The one-dimensional soft-Coulomb model of He–H–H

Four electrons on a continuous line repel by w(r) = 1/√(r² + 0.25), in atomic units. Fixed nuclei of charges 2, 1 and 1 at x = −3, 0 and 3 attract each with v(x) = −2/√((x + 3)² + 0.25) − 1/√(x² + 0.25) − 1/√((x − 3)² + 0.25). E is the lowest singlet. Nuclear repulsion is not included.

Bounds, including those on v, orbital energies and Onsager's cost, are rounded outwards (lower ones down, upper ones up). Gaps and the percentage recovered come from the printed numbers.

Cutting the line at ±10 with Neumann conditions can only lower E, and v ≥ −0.462 outside. With one, two, three or four electrons out there, their repulsion dropped and the rest bounded as below, the energy is at least −6.704 − 0.462 = −7.166, −5.161 − 2 × 0.462 = −6.085, −3.193 − 3 × 0.462 = −4.579 or −4 × 0.462 = −1.848. So a lower bound for |x| < 10 holds on the whole line, up to −7.166.

At the nuclei, v(−3) = −4 − 1/√9.25 − 1/√36.25 = −4.495, v(0) = −2/√9.25 − 2 − 1/√9.25 = −2.986 and v(3) = −2/√36.25 − 1/√9.25 − 2 = −2.661. Inside the cuts, orbitals 1 to 6 have energies of at least −3.193, −2.237, −1.868, −1.574, −1.097, −0.821. Dropping w gives E ≥ −2 × 3.193 − 2 × 2.237 = −10.860.

Onsager: w is positive definite, so the four electrons with countercharges 1.4, 0.8 and 0.7 at −3, 0 and 3 have energy ≥ 0, self-terms included. In place of their repulsion, v becomes −0.6/√((x + 3)² + 0.25) − 0.2/√(x² + 0.25) − 0.3/√((x − 3)² + 0.25), at a cost of ½(4 + 1.4² + 0.8² + 0.7²)w(0) + 1.68w(3) + 0.98w(6) ≤ 7.806. The new levels inside the cuts give E ≥ −2 × 0.760 − 2 × 0.482 − 7.806 = −10.290, recovering 18% of w's effect (about 3.16).

A preliminary trial state gives E ≤ −7.67. Bazley's inequality w ≥ P[P(w + c)⁻¹P]⁻¹P − c holds for any projection P and shift c > 0. If P keeps the orbital products with energy under the cutoff −7.67 + 6c, all others stay at or above −7.67, and a finite matrix gives the bound. Projected singly, the pairs in the orbitals (1,1,2,2), even or odd under exchange, would trade means for harmonic means:
pair | number | ⟨w⟩ | 1/⟨1/(w + 0.02)⟩ − 0.02
(1,1) even | 1 | 1.365 | 1.169
(1,2) odd | 3 | 0.422 − 0.028 ≈ 0.394 | 0.341
(1,2) even | 1 | 0.422 + 0.028 ≈ 0.450 | 0.353
(2,2) even | 1 | 1.087 | 0.770
First order is about −10.860 + 1.365 + 3 × 0.394 + 0.450 + 1.087 ≈ −6.776. The cutoff −7.55 keeps 86 singlets and gives −7.802. The best trial state's main configurations in the first eight orbitals have these uncertified weights.
orbitals | energy | in that matrix's lowest state | in the best trial state
(1,1,2,3) | −2 × 3.193 − 2.237 − 1.868 = −10.491 | 0.7559 | 0.7418
(1,1,2,2) | −2 × 3.193 − 2 × 2.237 = −10.860 | 0.1424 | 0.1419
(1,1,2,4) | −2 × 3.193 − 2.237 − 1.574 = −10.197 | 0.0288 | 0.0277
(1,1,3,4) | −2 × 3.193 − 1.868 − 1.574 = −9.828 | 0.0217 | 0.0230
(1,1,2,5) | −2 × 3.193 − 2.237 − 1.097 = −9.720 | 0.0144 | 0.0134
(1,2,3,5) | −3.193 − 2.237 − 1.868 − 1.097 = −8.395 | 0.0053 | 0.0082
(1,1,2,6) | −2 × 3.193 − 2.237 − 0.821 = −9.444 | 0.0072 | 0.0068
all others | – | 0.0243 | 0.0372

Rayleigh–Ritz with walls at ±10 gives upper bounds, and gaps are relative to w's effect, 3.16.
c | cutoff | Neumann states | lower | upper | gap | time
0.02 | −7.55 | 86 | −7.81 | −7.67 | 4.4% | 0.23 s
0.2 | −6.47 | 235 | −7.757 | −7.692 | 2.1% | 0.27 s
0.5 | −4.67 | 877 | −7.729 | −7.701 | 0.89% | 0.96 s
With fewer states, Neumann cuts at ±5 give −7.783 inside but only −8.019 outside, and walls there give −7.643. Neumann cuts at ±7 give −7.744 inside and −7.443 outside, and walls there give −7.696. Altogether −7.729 ≤ E ≤ −7.701.

Moving the three nuclei gives:
spacings | nuclear repulsion | that plus E
2, 2 | 3w(2) + 2w(4) = 1.9514 | [−6.483, −6.435]
2.5, 2.5 | 3w(2.5) + 2w(5) = 1.5747 | [−6.439, −6.392]
3, 3 | 3w(3) + 2w(6) = 1.3186 | [−6.411, −6.382]
3.5, 3.5 | 3w(3.5) + 2w(7) = 1.1335 | [−6.426, −6.376]
4.5, 4.5 | 3w(4.5) + 2w(9) = 0.8845 | [−6.432, −6.379]